Josephson array at offset charge 2/5 on the square lattice: moment bootstrap

On the infinite square lattice, each site has a phase θ and an integer charge n = −i∂/∂θ. A site has 4 neighbours. With ν = n − 2/5 and θ_ij = θ_i − θ_j,
H = ½ Σ ν_i² − 0.1 Σ_⟨ij⟩ cos θ_ij.
Bound the ground-state energy per site, e.

Bounds and proved ranges are rounded outwards (lower ends down, upper ends up). Gaps come from the rounded bounds.

A first lower bound is an uncertainty relation. Let C + iS = 0.1 Σ_j exp i(θ − θ_j) around a site, so that C² + S² ≤ 0.16. For A = ν − i(3/4)S, A†A ≥ 0 reads ν² ≥ ¾C − (9/16)S². A site's energy is at least ½ν² − ½C ≥ (9/32)C² − (1/8)C − 0.045, so e ≥ −53/900. Using instead ν² ≥ 0.16 and C ≤ 0.4 gives −0.12.

Trial states give the upper bounds 0.0582 from a mean-field product with ⟨n⟩ = 0.28 and |⟨exp iθ⟩| = 0.55; 0.0555 from a product of clusters of 4 sites.

The bootstrap works with the moments of a large periodic lattice's ground state, which stays a ground state when averaged over the space group, complex conjugation and the global phase. Let 1 be a neighbour of site 0, with a prime for another such neighbour, and average over the choices. Products are Weyl-ordered. Then
e = ½⟨ν²⟩ − 0.2⟨cos(θ₀ − θ₁)⟩.
Minimizing this under constraints that the ground state obeys gives a lower bound. For any operators O, the matrix ⟨O†O′⟩ is positive (positivity), and ⟨[H, O]⟩ = 0 (stationarity). As no O can lower the energy, the matrix G(O, O′) = ½⟨O†[H, O′] + O′†[H, O]⟩ is positive too (stability). For example,
⟨[H, ν₀ exp i(θ₀ − θ₁)]⟩ = −0.05 − 0.15⟨cos(θ₁ − θ₁′)⟩ − ⟨ν₀ν₁ cos(θ₀ − θ₁)⟩ + ⟨ν₀² cos(θ₀ − θ₁)⟩ + 0.05⟨cos(2θ₀ − 2θ₁)⟩ + 0.15⟨cos(2θ₀ − θ₁ − θ₁′)⟩ = 0
G(exp(iθ), exp(iθ)) = 1/2 + ⟨ν⟩
G(exp(−iθ), exp(−iθ)) = 1/2 − ⟨ν⟩
G(exp i(θ₀ − θ₁), exp i(θ₀ − θ₁)) = 1

The first rung is positivity for the operators 1, ν₀, and ν_j and exp ±iθ_0j for the 4 neighbours j of site 0. Later rungs add stationarity and stability, which grow with the moments in use, and these groups of operators (not counting any that the first rung has):
phases (25 operators): exp iθ within three steps
far (32 operators): ν and exp iθ_ij on bonds with an end within one step
two-step (28 operators): exp iθ_ik for two-step paths ijk that contain site 0
doubles (44 operators): exp 2iθ_ij on bonds at site 0, and exp ±i(θ_ji + θ_jk) for paths ijk that contain site 0
kicks (52 operators): exp iθ_i times 1, ν_i, ν_j or exp iθ_ij, and adjoints, on the same bonds
currents (16 operators): ν_i exp ±iθ_ij there
integers: ⟨O†N(N − 1)O′⟩ is positive for phase factors O, as N = n₀ or n₀ + n_j is a whole number
Each dual certificate is checked in interval arithmetic. Its residual is controlled by a priori bounds from ⟨ν²⟩ ≤ 0.57, which holds because e is at most the energy of n = 0.

Each row keeps the earlier constraints. Where there was a choice, the first column shows the gap that each candidate would leave, and the best was taken. Gaps to 0.0555 are relative to the best trial state's gain over the state n = 0, which is 0.08 − 0.0555 = 0.0245.
gap if added | added | moments | largest matrix | e ≥ | gap | seconds (other candidates excluded)
– | first rung | 14 | 14 | −0.0423 | 399% | 0.01
phases 399%, far 386%, two-step 346%, doubles 336%, kicks 299%, currents 300%, integers 238%, stationarity 399%, stability 399% | integers | 61 | 14 | −0.0028 | 238% | 0.02
phases 234%, far 222%, two-step 195%, doubles 183%, kicks 97%, currents 99%, stationarity 221%, stability 238% | kicks | 76 | 26 | 0.0318 | 97% | 0.06
phases 97%, far 97%, two-step 96%, doubles 97%, currents 87%, stationarity 87%, stability 97% | currents | 78 | 30 | 0.0343 | 87% | 0.07
phases 87%, far 77%, two-step 67%, doubles 82%, stationarity 82%, stability 87% | two-step | 218 | 58 | 0.0390 | 67% | 0.2
phases 67%, far 65%, doubles 65%, stationarity 64%, stability 67% | stationarity | 218 | 58 | 0.0398 | 64% | 0.2
phases 64%, far 60%, doubles 61%, stability 64% | far | 298 | 90 | 0.0409 | 60% | 0.4
phases 60%, doubles 56%, stability 60% | doubles | 479 | 134 | 0.0417 | 56% | 1
phases 56%, stability 56% | phases | 501 | 134 | 0.0417 | 56% | 1
– | stability | 572 | 134 | 0.0417 | 56% | 1
The last rung has 39 stationarity equations. Its gap is 277% without integers, 77% without currents, 64% without two-step, 62% without stationarity, 61% without far, 60% without doubles and still 56% without any one of kicks, stability or phases.

Some optimal moments of the first and last rungs follow. They are uncertified, and quantities at an optimum use their unrounded values. Extremizing a moment on the last rung, with the energy held below the best trial state's, proves a range for it. A dash marks a first-rung moment that isn't in e.
moment | first rung | last rung | proved range
⟨ν⟩ | – | −0.10 | −0.33 to 0.14
⟨ν²⟩ | 0.06 | 0.24 | 0.18 to 0.30
⟨cos(θ₀ − θ₁)⟩ | 0.37 | 0.39 | 0.19 to 0.47
⟨ν₀ν₁⟩ | – | −0.03 | −0.15 to 0.12
⟨cos(2θ₀ − 2θ₁)⟩ | – | 0.01 | −0.07 to 0.08
The mean charge ⟨n⟩ = ⟨ν⟩ + 2/5 is strictly between 0 and 1, which excludes a Mott insulator of integer filling. In all, 0.0417 ≤ e ≤ 0.0555.

With integers, kicks, currents, two-step and stationarity added, at other Josephson couplings:
factor | e ≥ | trial state's e | ⟨ν⟩
1/4 | 0.079331 | 0.079377 | −0.4001 to −0.3979
1/2 | 0.0748 | 0.0776 | −0.41 to −0.11
2 | −0.056 | −0.024 | −0.32 to 0.26
4 | −0.290 | −0.233 | −0.35 to 0.34